O(3) quantum rotors on the kagome lattice

Each site of the infinite kagome lattice (corner-sharing triangles) has a unit vector n with 3 components, whose squared angular momentum L² has levels l(l + 1). A site has 4 neighbours.
H = ½ Σ L_i² − 0.2 Σ_⟨ij⟩ n_i·n_j.
Bound the ground-state energy per site, e.

Bounds are rounded outwards (lower ones down, upper ones up). Gaps come from the printed bounds.

Write the coupling as −0.4n·γn, where the matrix γ has 1/4 on bonds. Then −1 ≤ γ ≤ 1, and dropping L² gives e ≥ −0.4. Next give each bond the share |γ_ij| of its ends' kinetic energy. Its ground state is rotation invariant, and there it is |γ_ij| times the pendulum L² − 0.8 cos θ, with cos θ = n_i·n_j, which is tridiagonal on the zonal harmonics C_l, since cos θ C_l = ((l + 1)C_(l+1) + l C_(l−1))/(2l + 1). Its off-diagonal entries are negative, so putting any positive numbers in place of the C_l bounds it by the least ratio of a row's value to its C_l. Successive ratios C_l/C_(l−1) = 0.129, 0.057, 1, 1, … give at least −0.1034. The shares add up to ½ per site, so e ≥ −0.0517.

Completing a square gives L_i² ≥ div F_i − F_i² for any tangent field F_i. For a matrix B = b(γ), let F_i be the part of (Bn)_i tangent to the sphere, and s = n_i·(Bn)_i. Then L_i² ≥ 2(B_ii − s) + s² − (Bn)_i², and s² − 2s ≥ −1. What is left of H is a quadratic form in unit vectors, which its extreme eigenvalue bounds, so
e ≥ tr b − 1/2 − ½ max(b² + 0.8γ),
with the trace taken per site and the maximum over −1 ≤ γ ≤ 1. Closed walks give tr γ² = 4/4² = 1/4, tr γ³ = 4/4³ = 1/16, tr γ⁴ = 28/4⁴, tr γ⁵ = 60/4⁵ and tr γ⁶ = 264/4⁶, while tr γ = 0.
b = 1.114 − 0.359γ has tr b = 1.114 and b² + 0.8γ = 1.240996 + 0.000148γ + 0.128881γ² ≤ 1.3701, so e ≥ −0.0711.
b = 1.089 − 0.38γ − 0.085γ² has tr b = 1.06775 and b² + 0.8γ = 1.185921 − 0.02764γ − 0.04073γ² + 0.0646γ³ + 0.007225γ⁴ ≤ 1.1894, so e ≥ −0.0270.
b = 1.078 − 0.374γ − 0.077γ² − 0.025γ³ has tr b ≈ 1.05719 and b² + 0.8γ = 1.162084 − 0.006344γ − 0.026136γ² + 0.003696γ³ + 0.024629γ⁴ + 0.00385γ⁵ + 0.000625γ⁶ ≤ 1.1625, so e ≥ −0.0241.
The spherical model's b = √(1.138 − 0.8γ) has tr b ≥ 1.04712 by Gauss quadrature, so e ≥ −0.0219.

From above, independent rotors with |ψ|² = exp(κ cos θ) have ⟨cos θ⟩ = m(κ) = coth κ − 1/κ and energy ¼κm − 0.4m². No κ that was tried goes below 0. Let h = 0.8γn. The Jastrow state |ψ|² = exp(½β Σ n·h) has, by parts, the energy (¼β − ½)⟨n·h⟩. Take β = 0.97. Given the neighbours, n·h has the mean |h|m(β|h|). As m(x)/x falls, |h| ≤ 0.8, and ⟨h²⟩ ≥ 0.16 by Griffiths' inequality, ⟨n·h⟩ ≥ 0.2m(0.776) ≥ 0.04976, and e ≤ −0.0128. If |ψ|² is the distribution of the directions of correlated Gaussian vectors, the bound is only −0.0101.

The table collects the lower bounds, by the degree of b. Gaps to −0.0128 are relative to the best trial state's |e|, 0.0128.
method | e ≥ | gap | seconds
single bonds | −0.0517 | 304% | –
degree 1 | −0.0711 | 455% | 0.006
degree 2 | −0.0270 | 111% | 0.008
degree 3 | −0.0241 | 88% | 0.009
degree 5 | −0.0220 | 72% | 0.01
degree 8 | −0.0219 | 71% | 0.03
square root | −0.0219 | 71% | 0.1
So −0.0219 ≤ e ≤ −0.0128. Second-order perturbation theory gives −(2 × 0.04)/6 ≈ −0.0133, which isn't excluded. Spin waves give −0.4 + 0.853 ≈ 0.45, above a trial state.

With N components, the coupling scaled as N(N − 1), and the better lower bound's gap relative to the size of the upper bound:
N | factor | e ≥ (bonds) | e ≥ (square root) | e ≤ | state | gap
2 | 1/3 | −0.0174 | −0.0100 | −0.0042 | Jastrow | 138%
5 | 10/3 | −0.1707 | −0.0600 | −0.0424 | Jastrow | 42%
9 | 12 | −0.610 | −0.193 | −0.151 | Gaussian | 28%
16 | 40 | −2.036 | −0.608 | −0.532 | Gaussian | 14%
32 | 496/3 | −8.338 | −2.427 | −2.271 | Gaussian | 6.9%